The best order of 6 unequal ions in a linear harmonic trap

6 classical particles move on the x axis: 2 of kind A (charge q = 1, trap energy x²), 3 of kind B (charge q = 2, trap energy x²) and 1 of kind C (charge q = 4, trap energy 1.5x²). A pair at distance r adds qq′/r. Find the order in the ground state, and enclose its energy E₀.

Bounds, including the cost of other orders, are rounded outwards (lower ones down, upper ones up), and the closest rival's energy down and its slack up. Percentages come from the printed bounds.

Clusters first. Write each trap energy as kx²/2. The k total 13, so Lagrange's identity bounds the trap energy below by Σ_pairs kk′r²/26, and each pair can be minimized alone.
pair | number | energy | best r | minimum
AA | 1 | (2/13)r² + 1/r | 1.481 | 1.0127
AB | 6 | (2/13)r² + 2/r | 1.866 | 1.6075
AC | 2 | (3/13)r² + 4/r | 2.054 | 2.9210
BB | 3 | (2/13)r² + 4/r | 2.351 | 2.5517
BC | 3 | (3/13)r² + 8/r | 2.588 | 4.6368
So E₀ ≥ 38.06. The sum of a triple's three such pair energies has the minimum (certified as below) AAB 4.583 (×3), AAC 7.336 (×1), BAB 6.076 (×6), BAC 9.548 (×6), BBB 8.541 (×1), BBC 13.030 (×3). Each pair lies in 4 triples, and dividing the total by 4 gives E₀ ≥ 40.61. The 15 clusters of 4, divided by 6, give 43.13. The 6 clusters of 5, divided by 4, give 45.44.

In a fixed order each pair energy is convex in x′ − x, so it lies above its tangent at trial positions, a constant force qq′/r². The particles then decouple. With G the net force on one from the others, minimizing kx²/2 − Gx gives E ≥ E_trial − Σ (kx − G)²/(2k) for that whole order. Take BBAABC at −2.41, −1.3, −0.5, 0.07, 0.83, 2.21. For each later particle, a row gives the distance, the pair energy and the force on that particle.
B₁ | 1.11, 3.6036, 3.246 | 1.91, 1.04712, 0.548 | 2.48, 0.80645, 0.325 | 3.24, 1.23457, 0.381 | 4.62, 1.7316, 0.375
B₂ | 0.8, 2.5, 3.125 | 1.37, 1.45985, 1.066 | 2.13, 1.87793, 0.882 | 3.51, 2.2792, 0.649
A₃ | 0.57, 1.75439, 3.078 | 1.33, 1.50376, 1.131 | 2.71, 1.47601, 0.545
A₄ | 0.76, 2.63158, 3.463 | 2.14, 1.86916, 0.873
B₅ | 1.38, 5.7971, 4.201
particle | G | kx | slack
B₁ | −4.875 | −4.82 | 0.000756
B₂ | −2.476 | −2.6 | 0.00384
A₃ | −1.081 | −1 | 0.00164
A₄ | 0.133 | 0.14 | 1.23×10⁻⁵
B₅ | 1.656 | 1.66 | 4.00×10⁻⁶
C₆ | 6.643 | 6.63 | 2.82×10⁻⁵
The rows' pair energies sum to 8.42334 + 8.11698 + 4.73416 + 4.50074 + 5.7971, and the trap adds 15.76805. The minimum for BBAABC is therefore in [47.3340, 47.3404].

trial for BBAABC | lower | upper | gap/E₀
equal spacing 0.9 from −2.45, matched to the equilibrium | 19 | 50 | 65%
equilibrium rounded to 0.1 | 46.86 | 47.37 | 1.1%
equilibrium rounded to 0.01 | 47.3340 | 47.3404 | 0.014%
equilibrium rounded to 0.001 | 47.339868 | 47.339893 | 5.3×10⁻⁵%
Measured from the final upper bound, the cluster bounds leave 20%, 14%, 8.9% and 4.0%.

The closest rival, BBBAAC, taken at −2.5, −1.4, −0.43, 0.3, 0.89, 2.1, has the unbalanced forces −0.047, 0.128, −0.106, −0.007, 0.064, −0.052, so it can't go below its energy less its slack, 47.603 − 0.009 = 47.594. Certifying all 30 orders (up to reflection) at their equilibria, in interval arithmetic, took 0.03 s. The table has the lowest 14 and the highest two.
rank | order | spacings | E, at least
1 | BBAABC | 1.12, 0.79, 0.57, 0.76, 1.38 | 47.339890
2 | BBBAAC | 1.11, 0.96, 0.73, 0.59, 1.20 | 47.602
3 | BBABAC | 1.11, 0.80, 0.73, 0.75, 1.21 | 47.678
4 | BBAACB | 1.12, 0.80, 0.59, 1.03, 1.41 | 48.053
5 | BABABC | 0.96, 0.73, 0.74, 0.77, 1.38 | 48.138
6 | BAABBC | 0.96, 0.59, 0.71, 0.94, 1.37 | 48.47
7 | BABBAC | 0.96, 0.73, 0.91, 0.74, 1.21 | 48.54
8 | BABACB | 0.96, 0.73, 0.76, 1.04, 1.40 | 48.88
9 | BACABB | 0.99, 0.98, 0.98, 0.82, 1.12 | 49.17
10 | BAABCB | 0.96, 0.59, 0.71, 1.22, 1.39 | 49.27
11 | BAACBB | 0.97, 0.60, 0.95, 1.24, 1.11 | 49.46
12 | ABBABC | 0.77, 0.94, 0.74, 0.77, 1.37 | 49.98
13 | BABCAB | 0.96, 0.73, 1.18, 0.97, 0.99 | 50.14
14 | ABABBC | 0.78, 0.78, 0.71, 0.94, 1.37 | 50.25
29 | ABBBCA | 0.76, 0.93, 0.92, 1.21, 0.99 | 53.54
30 | ABBCBA | 0.76, 0.94, 1.18, 1.20, 0.76 | 54.11
The first equilibrium's energy is at most 47.339891. So 47.339890 ≤ E₀ ≤ 47.339891, and the ground state is BBAABC. Any inequivalent order costs at least 0.26 more, about 0.55% of E₀.